Ground-state bootstrap of a soft mode with three components

On the whole of ℝ³, with ħ = 1, H = ½(p_x² + p_y² + p_z²) + V and
  V = (x² + y² + z²) + 0.5(x² + y² + z²)² + 0.5(x²y² + x²z² + y²z²) − 2xyz.
Bound the ground energy E₀ on both sides.

Bounds, including derived ones, are rounded outwards (lower ones down, upper ones up). Widths and growth factors come from the printed numbers, and keep two significant digits.

Expanded, V = 0.5x⁴ + 1.5x²y² + 1.5x²z² + 0.5y⁴ + 1.5y²z² + 0.5z⁴ − 2xyz + x² + y² + z². The ground state is invariant under (y, z) → (−y, −z), (x, z) → (−x, −z), (y, z) → (z, y) and (x, y) → (y, x). The partial derivatives of V are
  V_x = 2x³ + 3xy² + 3xz² − 2yz + 2x
  V_y = 3x²y + 2y³ + 3yz² − 2xz + 2y
  V_z = 3x²z + 3y²z + 2z³ − 2xy + 2z
Stationarity, ⟨[H, O]⟩ = 0, gives
  O = xp_x: ⟨p_x²⟩ = 2⟨x⁴⟩ + 3⟨x²y²⟩ + 3⟨x²z²⟩ − 2⟨xyz⟩ + 2⟨x²⟩
So E₀ = ⟨ε⟩, with ε = 1.5x⁴ + 4.5x²y² + 4.5x²z² + 1.5y⁴ + 4.5y²z² + 1.5z⁴ − 5xyz + 2x² + 2y² + 2z².

Every state has ⟨O†O⟩ ≥ 0, and the ground state also has ⟨O†[H, O]⟩ ≥ 0, as O cannot lower its energy. For O = ∂_x + W, with a polynomial W, these are ⟨P⟩ ≥ 0 and ⟨N⟩ ≥ 0, where
  P = xV_x + W² − W_x, N = ½V_xx − 2WV_x + 0.5|∇W|², and likewise in the other variables.

From below:
  O = ∂_x + 1.9x − 0.4yz: P₁ = 2x⁴ + 3x²y² + 3x²z² + 0.16y²z² − 3.52xyz + 5.61x² − 1.9
  O = ∂_y + 1.9y − 0.4xz: P₂ = 3x²y² + 0.16x²z² + 2y⁴ + 3y²z² − 3.52xyz + 5.61y² − 1.9
  O = ∂_z + 1.9z − 0.4xy: P₃ = 0.16x²y² + 3x²z² + 3y²z² + 2z⁴ − 3.52xyz + 5.61z² − 1.9
  ε − 0.5P₁ − 0.5P₂ − 0.5P₃ = 0.5x⁴ + 1.42x²y² + 1.42x²z² + 0.5y⁴ + 1.42y²z² + 0.5z⁴ + 0.28xyz − 0.805x² − 0.805y² − 0.805z² + 2.85
This equals 2.51 + 0.425y²z² + Σ vᵀGv, where the positive pivots of G's Gaussian elimination show that it is a sum of squares:
  v = (z², y², x², 1), G = [0.5, 0.4975, 0.489, −0.40895; 0.4975, 0.5, 0.489, −0.40895; 0.489, 0.489, 0.5, −0.4025; −0.40895, −0.40895, −0.4025, 0.34], pivots ≈ 0.50, 0.0050, 0.021, 0.0046
  v = (xz, y), G = [0.442, 0.07; 0.07, 0.0129], pivots ≈ 0.44, 0.0018
  v = (xy, z), G = [0.442, 0.07; 0.07, 0.0129], pivots ≈ 0.44, 0.0018
Hence E₀ ≥ 2.51.

From above:
  O = ∂_x + 2.5x: N₄ = −10x⁴ − 15x²y² − 15x²z² + 10xyz − 7x² + 1.5y² + 1.5z² + 4.125
  O = ∂_y + 2.5y: N₅ = −15x²y² − 10y⁴ − 15y²z² + 10xyz + 1.5x² − 7y² + 1.5z² + 4.125
  O = ∂_z + 2.5z: N₆ = −15x²z² − 15y²z² − 10z⁴ + 10xyz + 1.5x² + 1.5y² − 7z² + 4.125
  −ε − 0.2N₄ − 0.2N₅ − 0.2N₆ = 0.5x⁴ + 1.5x²y² + 1.5x²z² + 0.5y⁴ + 1.5y²z² + 0.5z⁴ − xyz − 1.2x² − 1.2y² − 1.2z² − 2.475
This equals −3.28 + Σ vᵀGv:
  v = (z², y², x², 1), G = [0.5, 0.495, 0.495, −0.629; 0.495, 0.5, 0.495, −0.629; 0.495, 0.495, 0.5, −0.629; −0.629, −0.629, −0.629, 0.805], pivots ≈ 0.50, 0.010, 0.0075, 0.0084
  v = (yz, x), G = [0.51, −0.16; −0.16, 0.058], pivots ≈ 0.51, 0.0078
  v = (xz, y), G = [0.51, −0.17; −0.17, 0.058], pivots ≈ 0.51, 0.0013
  v = (xy, z), G = [0.51, −0.17; −0.17, 0.058], pivots ≈ 0.51, 0.0013
Hence E₀ ≤ 3.28.

Give weight 1 to x, y and z and weight 2 to each momentum. Both conditions, for all O up to a total weight, and stationarity, for products of two such O, form a semidefinite program in the moments. Its least and greatest ⟨H⟩ bound E₀, and its duals are checked exactly. The width between the bounds is relative to the zero-point energy, E₀ − min V ≈ 2.78.

constraints | free moments | lower | upper | width | seconds
⟨V⟩ with position moments only | 4 | −0.0001 | none | — | 0.02
weight 2, without ⟨O†[H, O]⟩ ≥ 0 | 4 | 2.52 | none | — | 0.03
weight 2 (13 operators) | 5 | 2.52 | 3.19 | 0.24 | 0.05
weight 3 (32 operators) | 12 | 2.7771 | 2.798 | 0.0075 | 0.1
weight 4 (71 operators) | 21 | 2.7788609 | 2.77902 | 5.7×10⁻⁵ | 0.3
weight 5 (140 operators) | 38 | 2.77886668 | 2.77886676 | 2.9×10⁻⁸ | 0.9

Trial states give E₀ ≤ 2.792 (Hartree product) and E₀ ≤ 2.77886669 (24 oscillator states a variable). The bootstrap's upper bound passes the first at weight 4.

With constraints left out at weight 4, each bound's distance from the opposite end of the best interval, [2.77886668, 2.77886669], grows by the factor in brackets:

restriction | lower | upper
momenta appear in no product | 2.7721 (×1200) | 3.14 (×2400)
no product of two momenta | 2.778815 (×8.9) | 2.77911 (×1.6)
no O above weight 2 mixes variables | 2.695 (×14000) | 2.94 (×1100)
no O above weight 2 mixes three variables | 2.7788581 (×1.5) | 2.77957 (×4.6)
⟨O†[H, O]⟩ ≥ 0 only to weight 3, stationarity kept | 2.7777 (×200) | 2.798 (×120)

The same constraints bound other means. The further columns are uncertified.

mean of | certified at weight 4 | a loose optimum at weight 2, without ⟨O†[H, O]⟩ ≥ 0 | Hartree product state
x² | [0.23337, 0.23347] | 0.26 | 0.23
x²y² | [0.05183, 0.05191] | 0 within 10⁻⁴ | 0.053
x⁴ | [0.15747, 0.15762] | 0.21 | 0.15
p_x² | [1.08077, 1.08090] | 0.95 | 1.09

O = x + 0.1yz − 0.04x³ − 0.05xy² − 0.05xz² has zero mean, ⟨O[H, O]⟩ ≤ 0.4537 and ⟨O²⟩ ≥ 0.2128, so E₁ − E₀ ≤ 2.133 (diagonalization gives 2.131). The variance of x is at least 0.233, so the dipole sum rule makes its polarizability at least 4 × 0.233² ≥ 0.217. The harmonic approximation min V + ½Σω, with min V ≈ 0 and ω ≈ 1.41, 1.41, 1.41, gives 2.115, which is provably too low.